Moment bounds for a ligand-bridged chain of ions of spin 1/2, 1 and 1/2, with a hole

The cluster has six orbitals and seven electrons, with model parameters in eV:
- ions A and C: orbital d₁ at ε = 0; U = 4
- ligands L and M: orbital p at ε = 0; no interaction
- ion B: orbitals d₁ and d₂ at ε = −2.4; U = 4, J = 0.8
Each atom has Σ εᵢnᵢ + U Σ nᵢ↑nᵢ↓, plus Kanamori's (U − 5J/2)nᵢnⱼ − 2J Sᵢ·Sⱼ + J(c†ᵢ↑c†ᵢ↓cⱼ↓cⱼ↑ + h.c.) for each pair of its orbitals. The hopping −t Σσ (c†ᵢσ cⱼσ + h.c.) has t = 1.2 for A(d₁)–L(p), B(d₁)–L(p), B(d₁)–M(p) and C(d₁)–M(p).

E(S) is this finite model's lowest energy with total spin S, measured from −3.2 eV, the rounded minimum without hopping. Do high-degree operators on single atoms or bilinears between atoms give the better lower bound?

Bounds are rounded outwards (lower ones down, upper ones up). Gaps and percentages come from the printed numbers, and those marked ≤ are rounded up.

Writing n(s) for n electrons with spin s, the interacting atoms have these lowest energies at and near their fillings:
- A and C: 0(0) at 0; 1(1/2) at 0; 2(0) at 4
- B: 1(1/2) at −2.4; 2(0) at −1.6; 2(1) at −3.2; 3(1/2) at 0.8

Without hopping, a lowest state has 0(0) on A, 2(0) on L, 2(1) on B, 2(0) on M and 1(1/2) on C, at −3.2. With it, numerical eigenvectors give E(1/2) ≤ −3.5040, E(3/2) ≤ −3.4055 and E(5/2) ≤ −0.8844. For certified lower bounds we minimize ⟨H⟩ over symmetric moments that make ⟨X†Y⟩ positive semidefinite for X and Y in one list for the whole cluster, in a state annihilated by Σnᵢ − 7, by the total Sᶻ − S and S⁺, and by operators that lead to an impossible sector. The list always has 1, c, c† and the bilinears within each atom.

One route adds the bilinears between atoms, which gives the D, Q and G conditions. The other makes each interacting atom's density matrix positive, and adds the spin-½ parts of its cubic operators c†cc and quintic ones c†c†ccc, with adjoints, in which just one orbital, a hopping one, appears an odd number of times. For example, with B's orbitals numbered in order, the commutator of c₁↑ with that atom's energy is −2.4c₁↑ + 4n₁↓c₁↑ + 1.6n₂↑c₁↑ + 2.4n₂↓c₁↑ − 0.8S⁻₂c₁↓ + 0.8c†₁↓c₂↓c₂↑. Spin dressing adds Sᶻc↑ + S⁻c↓, with an ion's spin and another atom's hopping electron.

constraints | moments for each S | seconds | E(1/2) ≥ | E(3/2) ≥ | E(5/2) ≥ | gap/|E(1/2)|
atomic density matrices | 81, 81, 81 | 0.2 | −5.573 | −4.833 | −0.8845 | 59%
those + cubic | 115, 115, 115 | 0.2 | −4.004 | −3.537 | −0.8845 | 14%
those + cubic + quintic | 139, 139, 139 | 0.3 | −4.004 | −3.536 | −0.8845 | 14%
DQG | 314, 314, 314 | 0.9 | −3.5288 | −3.4056 | −0.8845 | 0.71%
DQG + atomic density matrices | 319, 319, 319 | 1.0 | −3.5286 | −3.4056 | −0.8845 | 0.70%
both routes | 353, 353, 353 | 1.8 | −3.5276 | −3.4056 | −0.8845 | 0.67%
both + spin dressing | 506, 506, 506 | 3.1 | −3.5185 | −3.4056 | −0.8845 | 0.41%

For the doublet, which hopping takes down to −3.50 eV, the atomic route leaves 20 times the gap that DQG does. The trial states put the quartet 98.5 meV above the doublet, and the table proves at least 98.4 meV. These are some uncertified optimal moments for S = 1/2, each rounded on its own, where a hop is Σσ (c†c + h.c.).

mean of | first row | with cubic | DQG | last row | trial state, symmetrized
electrons in A(d₁) | 1.000 | 0.984 | 0.956 | 0.954 | 0.953
electrons in L(p) | 1.500 | 1.542 | 1.558 | 1.560 | 1.561
electrons in B(d₁) | 1.000 | 0.949 | 0.973 | 0.972 | 0.973
electrons in B(d₂) | 1.000 | 1.000 | 1.000 | 1.000 | 1.000
spin squared on A | 0.750 | 0.650 | 0.614 | 0.611 | 0.609
spin squared on B | 1.928 | 1.664 | 1.579 | 1.572 | 1.568
hop A(d₁)–L(p) | 1.274 | 1.105 | 1.004 | 1.008 | 1.009
hop L(p)–B(d₁) | 1.072 | 0.959 | 0.977 | 0.976 | 0.977
spin product of A and B | −0.483 | −0.364 | −0.196 | −0.194 | −0.187

Scaling every hopping changes the comparison as follows, leaving out S = 5/2 (within 1 meV throughout).

S | factor | E(S) ≤ | with cubic | gap | DQG | gap
1/2 | 0.25 | −0.5633 | −0.707 | 26% | −0.5792 | 2.8%
1/2 | 0.5 | −1.3767 | −1.692 | 23% | −1.4027 | 1.9%
1/2 | 2 | −8.9260 | −9.404 | 5.4% | −8.9390 | 0.15%
1/2 | 4 | −21.3402 | −21.598 | 1.2% | −21.3461 | 0.028%
3/2 | 0.25 | −0.56863 | −0.6378 | 12% | −0.56864 | ≤0.01%
3/2 | 0.5 | −1.38082 | −1.498 | 8.5% | −1.38083 | ≤0.01%
3/2 | 2 | −8.13202 | −8.2310 | 1.2% | −8.13203 | ≤0.01%
3/2 | 4 | −18.38772 | −18.4462 | 0.32% | −18.38773 | ≤0.01%